Density-matrix bounds for carbodiimide (HNCNH) as it twists about N1–N2, (8e, 6o)

The model geometry is C2, with these bond lengths in Å: each C–N 1.22; N1–H1, N2–H2 0.99. Angles: N1–C–N2 180°, H1–N1–C 126°. Dihedral: H1–N1–N2–H2 −98°. From there the two halves turn rigidly about N1–N2, until the dihedral H1–N1–N2–H2 is θ = 0°, 30°, 60°, 90°, 120°, 150° and 180°. At each point H is the Coulomb Hamiltonian of 8 electrons in the 6 natural orbitals of a ¹A CASSCF/def2-SVP solution, with 7 inner orbitals (4 a, 3 b) kept full. This finite model is defined by its integrals in double precision, and its lower bounds say nothing about the continuum.

Orbitals at 90° (C2 labels; main atomic weights):
1 (b): π(C–N); N 2p 61%, C 2p 32%
2 (a): π(C–N); N 2p 60%, C 2p 32%
3 (b): nonbonding; N 2p 84%, C 2p 12%
4 (a): nonbonding; N 2p 83%, C 2p 12%
5 (b), 6 (a): π*(C–N); C 2p 55%, N 2p 41%

E(θ) is H's lowest singlet eigenvalue, in millihartree (mEh) from −147.777 hartree. The correlation energy will mean its depth below the restricted Hartree–Fock solution of H that is reached from Φ, the closed-shell determinant of these orbitals with most weight in that state. How do the lower bounds hold up along this path, and do MP2 or coupled cluster fall below them?

Energy bounds are rounded outwards (lower ones down, upper ones up), and MP2, CCSD and CCSD(T) energies towards E. The bounds' gaps, and the percentages that follow, come from the printed numbers.

⟨H⟩ is linear in the one- and two-electron density matrices (the moments), so its minimum under conditions that every state obeys is a lower bound, here certified in interval arithmetic. The minimizing moments are called the optimum. With annihilators a, occupations n = a†a and their total N, ⟨B†B⟩ ≥ 0 for any linear combination B of monomials aa (D), a†a† (Q) or a†a (G). For aaa (T1) or a†aa (T2), the three-electron terms cancel in ⟨B†B + BB†⟩ ≥ 0. The moments are spin-invariant, and obey the sum rules ⟨X(N − 8)⟩ = ⟨XS_z⟩ = 0 for X = 1 or a†a.

Full CI gives the trial state Ψ (¹A), which is numerically exact, so the gaps below are the lower bounds' own slack.
θ | natural occupations | weight of Φ | correlation energy | E ≤
0° | 1.98 1.98 1.96 1.95 0.07 0.07 | 0.94 | 78.0 | −63.876
30° | 1.98 1.98 1.95 1.95 0.07 0.07 | 0.94 | 77.2 | −67.222
60° | 1.98 1.98 1.95 1.95 0.07 0.07 | 0.94 | 76.0 | −73.712
90° | 1.98 1.98 1.95 1.95 0.07 0.07 | 0.94 | 75.5 | −77.447
120° | 1.98 1.98 1.95 1.95 0.07 0.07 | 0.94 | 76.1 | −75.882
150° | 1.98 1.98 1.95 1.95 0.07 0.07 | 0.94 | 77.2 | −71.131
180° | 1.98 1.98 1.95 1.95 0.07 0.07 | 0.94 | 77.8 | −68.484

Lower bounds, with each gap as a share of the correlation energy:
θ | DQ | DQG | DQG+T1 | DQG+T1+T2
0° | −208.2 (185%) | −67.60 (4.8%) | −67.06 (4.1%) | −64.038 (0.21%)
30° | −209.9 (185%) | −70.82 (4.7%) | −70.34 (4.0%) | −67.383 (0.21%)
60° | −212.9 (183%) | −77.13 (4.5%) | −76.72 (4.0%) | −73.873 (0.21%)
90° | −215.0 (182%) | −80.81 (4.5%) | −80.41 (3.9%) | −77.608 (0.21%)
120° | −214.7 (182%) | −79.35 (4.6%) | −78.91 (4.0%) | −76.041 (0.21%)
150° | −213.0 (184%) | −74.83 (4.8%) | −74.30 (4.1%) | −71.290 (0.21%)
180° | −211.9 (184%) | −72.33 (4.9%) | −71.73 (4.2%) | −68.645 (0.21%)
mean seconds | 0.08 | 0.2 | 0.3 | 1.1

Next is the DQG optimum, uncertified. An eigenvalue is the least value of a condition's mean square over B with coefficients of norm 1 (– if above −10⁻⁵).
θ | DQG gap | largest difference from Ψ's occupations | T1 eigenvalue | T2 eigenvalue | gap closed by T1
0° | 3.724 | 0.0071 | −0.0033 | −0.0042 | 15%
30° | 3.598 | 0.0067 | −0.0031 | −0.0040 | 13%
60° | 3.418 | 0.0063 | −0.0025 | −0.0037 | 12%
90° | 3.363 | 0.0060 | −0.0024 | −0.0037 | 12%
120° | 3.468 | 0.0064 | −0.0026 | −0.0039 | 13%
150° | 3.699 | 0.0070 | −0.0030 | −0.0044 | 14%
180° | 3.846 | 0.0074 | −0.0033 | −0.0046 | 16%

At 0°, Ψ has the leading weights |222200⟩ 0.936, |221111⟩ 0.021, |222002⟩ 0.010 (digits are occupations of that point's natural orbitals, in order). The DQG optimum violates T2, for example on orbitals 1 [π(C–N)], 2 [in-plane π(C–N)], 5 [in-plane π*(C–N)] and 6 [π*(C–N)]. Take B₁ = a†₁↓a₆↑a₂↓ and B₂ = a†₁↓a₅↓a₁↑ (braces are anticommutators).
rounded mean of | Ψ | DQG
{B₁†, B₁} = (1−n₁↓)n₂↓n₆↑ + n₁↓(1−n₂↓)(1−n₆↑) = n₁↓ − n₁↓n₂↓ − n₁↓n₆↑ + n₂↓n₆↑ | 0.0118 | 0.0137
{B₂†, B₂} = n₁↑(1−n₁↓)n₅↓ + (1−n₁↑)n₁↓(1−n₅↓) | 0.0042 | 0.0015
{B₁†, B₂} = [(1−n₁↓) + n₁↓]a†₂↓a†₆↑a₅↓a₁↑ = a†₂↓a†₆↑a₅↓a₁↑ | 0.0058 | 0.0062
In the last column the cross term's size exceeds the Cauchy–Schwarz limit √(0.0137×0.0015) = 0.0045. For B = B₁ − 2B₂, ⟨B†B + BB†⟩ = 0.0137 + 4×0.0015 − 4×0.0062 = −0.0051, against 0.0054 in Ψ. Alone, this 2×2 block, the better of two tried, gives E ≥ −67.51, closing 2.4% of the gap.

At 90°, Ψ has the leading weights |222200⟩ 0.936, |221111⟩ 0.018, |222020⟩ 0.0087. The DQG optimum violates T2, for example on orbitals 1, 2 [π(C–N)], 3, 4 [nonbonding] and 5, 6 [π*(C–N)]. Take B₁ = a†₃↓a₆↑a₄↑, B₂ = a†₂↓a₆↑a₁↑, B₃ = a†₆↓a₆↑a₅↑ and B₄ = a†₁↓a₆↑a₂↑.
rounded mean of | Ψ | DQG
{B₁†, B₁} = (1−n₃↓)n₄↑n₆↑ + n₃↓(1−n₄↑)(1−n₆↑) = n₃↓ − n₃↓n₄↑ − n₃↓n₆↑ + n₄↑n₆↑ | 0.0198 | 0.0235
{B₂†, B₂} = n₁↑(1−n₂↓)n₆↑ + (1−n₁↑)n₂↓(1−n₆↑) | 0.0092 | 0.0112
{B₃†, B₃} = n₅↑n₆↑(1−n₆↓) + (1−n₅↑)(1−n₆↑)n₆↓ | 0.0111 | 0.0075
{B₄†, B₄} = (1−n₁↓)n₂↑n₆↑ + n₁↓(1−n₂↑)(1−n₆↑) | 0.0027 | 0.0043
{B₁†, B₂} = [n₆↑ + (1−n₆↑)]a†₂↓a†₄↑a₃↓a₁↑ = a†₂↓a†₄↑a₃↓a₁↑ | −0.0009 | −0.0022
{B₁†, B₃} = [n₆↑ + (1−n₆↑)]a†₄↑a†₆↓a₅↑a₃↓ = a†₄↑a†₆↓a₅↑a₃↓ | −0.0109 | −0.0119
{B₁†, B₄} = [n₆↑ + (1−n₆↑)]a†₁↓a†₄↑a₃↓a₂↑ = a†₁↓a†₄↑a₃↓a₂↑ | 0.0006 | 0.0006
{B₂†, B₃} = [n₆↑ + (1−n₆↑)]a†₁↑a†₆↓a₅↑a₂↓ = a†₁↑a†₆↓a₅↑a₂↓ | 0.0049 | 0.0051
{B₂†, B₄} = −[n₆↑ + (1−n₆↑)]a†₁↑a†₁↓a₂↓a₂↑ = −a†₁↑a†₁↓a₂↓a₂↑ | −0.0018 | −0.0035
{B₃†, B₄} = [n₆↑ + (1−n₆↑)]a†₁↓a†₅↑a₆↓a₂↑ = a†₁↓a†₅↑a₆↓a₂↑ | 0.0008 | 0.0007
For B = B₁ − B₂ + 2B₃ − B₄, the last column gives ⟨B†B + BB†⟩ = 0.0235 + 0.0112 + 4×0.0075 + 0.0043 + 2×0.0022 − 4×0.0119 − 2×0.0006 − 4×0.0051 − 2×0.0035 − 4×0.0007 = −0.0056, against 0.0067 in Ψ. Alone, this 4×4 block gives E ≥ −80.77, closing 1.2% of the gap.

At 180°, where the DQG gap is largest in mEh, Ψ has the leading weights |222200⟩ 0.936, |221111⟩ 0.021, |222002⟩ 0.010. The DQG optimum violates T2, for example on orbitals 1 [π(C–N)], 2 [in-plane π(C–N)], 5 [in-plane π*(C–N)] and 6 [π*(C–N)]. Take B₁ = a†₁↓a₆↑a₂↓ and B₂ = a†₁↓a₅↓a₁↑.
rounded mean of | Ψ | DQG
{B₁†, B₁} = (1−n₁↓)n₂↓n₆↑ + n₁↓(1−n₂↓)(1−n₆↑) = n₁↓ − n₁↓n₂↓ − n₁↓n₆↑ + n₂↓n₆↑ | 0.0114 | 0.0140
{B₂†, B₂} = n₁↑(1−n₁↓)n₅↓ + (1−n₁↑)n₁↓(1−n₅↓) | 0.0043 | 0.0013
{B₁†, B₂} = [(1−n₁↓) + n₁↓]a†₂↓a†₆↑a₅↓a₁↑ = a†₂↓a†₆↑a₅↓a₁↑ | 0.0058 | 0.0062
In the last column the cross term's size exceeds the Cauchy–Schwarz limit √(0.0140×0.0013) = 0.0043. For B = B₁ − 2B₂, ⟨B†B + BB†⟩ = 0.0140 + 4×0.0013 − 4×0.0062 = −0.0056, against 0.0054 in Ψ. Alone, this 2×2 block gives E ≥ −72.26, closing 1.8% of the gap.

That optimum also violates T1, for example on orbitals 1 [π(C–N)], 3 [nonbonding], 4 [nonbonding π] and 6 [π*(C–N)]. Take B₁ = a₄↑a₁↓a₁↑, B₂ = a₄↑a₃↓a₃↑, B₃ = a₆↑a₄↓a₁↑ and B₄ = a₆↓a₆↑a₄↑, with {B₂†, B₃} = 0.
rounded mean of | Ψ | DQG
{B₁†, B₁} = n₁↑n₁↓n₄↑ + (1−n₁↑)(1−n₁↓)(1−n₄↑) = 1 − n₁↑ − n₁↓ − n₄↑ + n₁↑n₁↓ + n₁↑n₄↑ + n₁↓n₄↑ | 0.96287 | 0.96200
{B₂†, B₂} = n₃↑n₃↓n₄↑ + (1−n₃↑)(1−n₃↓)(1−n₄↑) | 0.95459 | 0.95001
{B₃†, B₃} = n₁↑n₄↓n₆↑ + (1−n₁↑)(1−n₄↓)(1−n₆↑) | 0.01223 | 0.01089
{B₄†, B₄} = n₄↑n₆↑n₆↓ + (1−n₄↑)(1−n₆↑)(1−n₆↓) | 0.00558 | 0.00775
{B₁†, B₂} = [n₄↑ + (1−n₄↑)]a†₁↑a†₁↓a₃↓a₃↑ = a†₁↑a†₁↓a₃↓a₃↑ | 0.00201 | 0.00507
{B₁†, B₃} = [n₁↑ + (1−n₁↑)]a†₁↓a†₄↑a₆↑a₄↓ = a†₁↓a†₄↑a₆↑a₄↓ | −0.00287 | −0.00311
{B₁†, B₄} = [n₄↑ + (1−n₄↑)]a†₁↑a†₁↓a₆↓a₆↑ = a†₁↑a†₁↓a₆↓a₆↑ | −0.06422 | −0.07954
{B₂†, B₄} = [n₄↑ + (1−n₄↑)]a†₃↑a†₃↓a₆↓a₆↑ = a†₃↑a†₃↓a₆↓a₆↑ | −0.01507 | −0.02850
{B₃†, B₄} = −[n₆↑ + (1−n₆↑)]a†₁↑a†₄↓a₆↓a₄↑ = −a†₁↑a†₄↓a₆↓a₄↑ | 0.00287 | 0.00311
For B = 2B₁ + B₂ − 6B₃ + 24B₄, the last column gives ⟨B†B + BB†⟩ = 4×0.96200 + 0.95001 + 36×0.01089 + 576×0.00775 + 4×0.00507 + 24×0.00311 − 96×0.07954 − 48×0.02850 − 288×0.00311 = −0.15055, against 0.82231 in Ψ. Alone, this 4×4 block gains next to nothing.

MP2, CCSD (iterated from the CISD amplitudes) and CCSD(T) are floating-point values for the same H, on the restricted Hartree–Fock solution that Φ relaxes to.
θ | HOMO–LUMO gap (hartree) | MP2 | CCSD | CCSD(T)
0° | 0.64 | −50.4 | −56.5 | −62.75
30° | 0.65 | −52.9 | −60.3 | −66.09
60° | 0.67 | −58.1 | −67.6 | −72.60
90° | 0.70 | −61.3 | −71.6 | −76.35
120° | 0.67 | −60.2 | −69.8 | −74.79
150° | 0.64 | −56.7 | −64.3 | −70.03
180° | 0.63 | −55.0 | −61.2 | −67.39
All the values shown lie above the upper bounds, and so above E.

One point's lower bound and another's upper bound enclose E(0°) − E(90°), which the trial energies put at 13.571.
conditions | at least | at most | width over that
DQG | −67.60 − (−77.447) = 9.847 | −63.876 − (−80.81) = 16.934 | 52%
DQG+T1 | −67.06 − (−77.447) = 10.387 | −63.876 − (−80.41) = 16.534 | 45%
DQG+T1+T2 | −64.038 − (−77.447) = 13.409 | −63.876 − (−77.608) = 13.732 | 2.4%
DQG+T1+T2 proves that 90° is the lowest of these points in this orbital space, whereas DQG+T1 cannot rule out 120°.